Barta's bound for the Heisenberg model on a 14-site fragment of the honeycomb lattice

For 14 spins 1/2, H = Σ Sᵢ·Sⱼ over 15 bonds: 1–2, 1–4, 2–5, 3–4, 4–7, 5–6, 5–8, 7–8, 7–9, 8–10, 9–11, 10–12, 11–12, 11–13, 12–14. Bound the lowest energy E with total Sᶻ = 0, and the step from E to the lowest energy with Sᶻ = 1.

Bounds are rounded outwards (lower ones down, upper ones up) unless marked “about”. Errors and the step's range come from the printed bounds.

Rotating the sublattice {1,3,5,7,10,11,14} by π about z (Marshall) makes every exchange element −1/2, so E ≥ min Hψ/ψ for any ψ > 0 on the 3432 configurations with 7 spins down. By Lieb–Mattis the ground state has spin (7 − 7)/2 = 0, so E is its energy. If a counts antiparallel bonds, ψ = 1 has Hψ/ψ = 3.75 − a. As a is at most 15 and averages 15×2×7×7/(14×13) = 105/13, −11.25 ≤ E ≤ −4.326.

Take ψ = tᵃ with t = 1.35. Exchanging an antiparallel bond's spins adds −½t^(the change in a) to the diagonal energy. The worst configuration at each a:
a | configurations | down spins of the worst | Hψ/ψ
15 | 2 | {2,4,6,8,9,12,13} | −3.75 − ½(5t⁻² + 6t⁻³ + 4t⁻⁴) ≥ −6.944
13 | 28 | {1,3,5,8,9,12,13} | −2.75 − ½(3 + 4t⁻¹ + 3t⁻² + 2t⁻³ + t⁻⁴) ≥ −7.112
12 | 72 | {2,4,6,7,8,12,13} | −2.25 − ½(t³ + 2 + 2t⁻¹ + 5t⁻² + 2t⁻³) ≥ −7.000
11 | 206 | {2,4,6,7,10,12,13} | −1.75 − ½(2t + 6 + 2t⁻¹ + t⁻²) ≥ −7.116
10 | 456 | {1,4,6,7,8,12,13} | −1.25 − ½(t³ + 2t² + 3 + t⁻¹ + 2t⁻² + t⁻³) ≥ −6.925
9 | 684 | {1,4,6,7,10,12,13} | −0.75 − ½(3t² + 2t + 4) ≥ −6.834
8 | 672 | {1,3,6,9,10,11,12} | −0.25 − ½(2t³ + 3t² + 2 + t⁻¹) ≥ −6.815
7 | 610 | {2,3,5,6,9,11,12} | 0.25 − ½(t⁴ + t³ + 3t² + t + 1) ≥ −6.550
6 | 416 | {1,2,5,6,9,11,12} | 0.75 − ½(t⁴ + 2t³ + t² + t + 1) ≥ −5.458
5 | 208 | {2,3,5,6,9,11,13} | 1.25 − ½(2t⁴ + t³ + 2t²) ≥ −5.125
4 | 64 | {1,2,5,6,9,11,13} | 1.75 − ½(2t⁴ + 2t³) ≥ −4.032
3 | 14 | {1…6,13} | 2.25 − ½(2t⁴ + t²) ≥ −1.983
So E ≥ −7.116. Raising t worsens the row a = 11, and lowering it a = 13. Numerically, those values of a hold 20% and 23% of the true state's weight.

For comparison, H is the sum of the stars of 1, 2 and 3 bonds around {1,3,5,7,10,11,14}, with the minima −(1 + 2)/4, −(2 + 2)/4 and −(3 + 2)/4, so E ≥ −2×0.75 − 2×1 − 3×1.25 = −7.25.

The eigenvector certifies −6.24373 ≤ E ≤ −6.24372. Barta's and Rayleigh's bounds, each optimized, with parameters counted after symmetry and errors relative to that upper end:
  tᵃ (1 parameter): −7.116 (14%) and −5.899 (5.5%)
  a factor per bond (9 parameters, 0.1 s): −6.697 (7.3%) and −6.075 (2.7%)
  + pairs at distance 2 (20 parameters, 0.2 s): −6.615 (5.9%) and −6.116 (2.0%)
  + all pairs (42 parameters, 0.2 s): −6.436 (3.1%) and −6.208 (0.57%)
Rayleigh's best t is about 1.572, and at its unrounded value Barta's bound is about −9.7.

With 6 spins down, such functions give [−6.237, −5.907]. So by them alone the singlet–triplet gap lies between −6.237 + 6.208 = −0.029 and −5.907 + 6.436 = 0.529, which doesn't even show its sign. That sector's eigenvector certifies [−5.94814, −5.94813], and the two eigenvectors narrow the difference to [0.29558, 0.2956].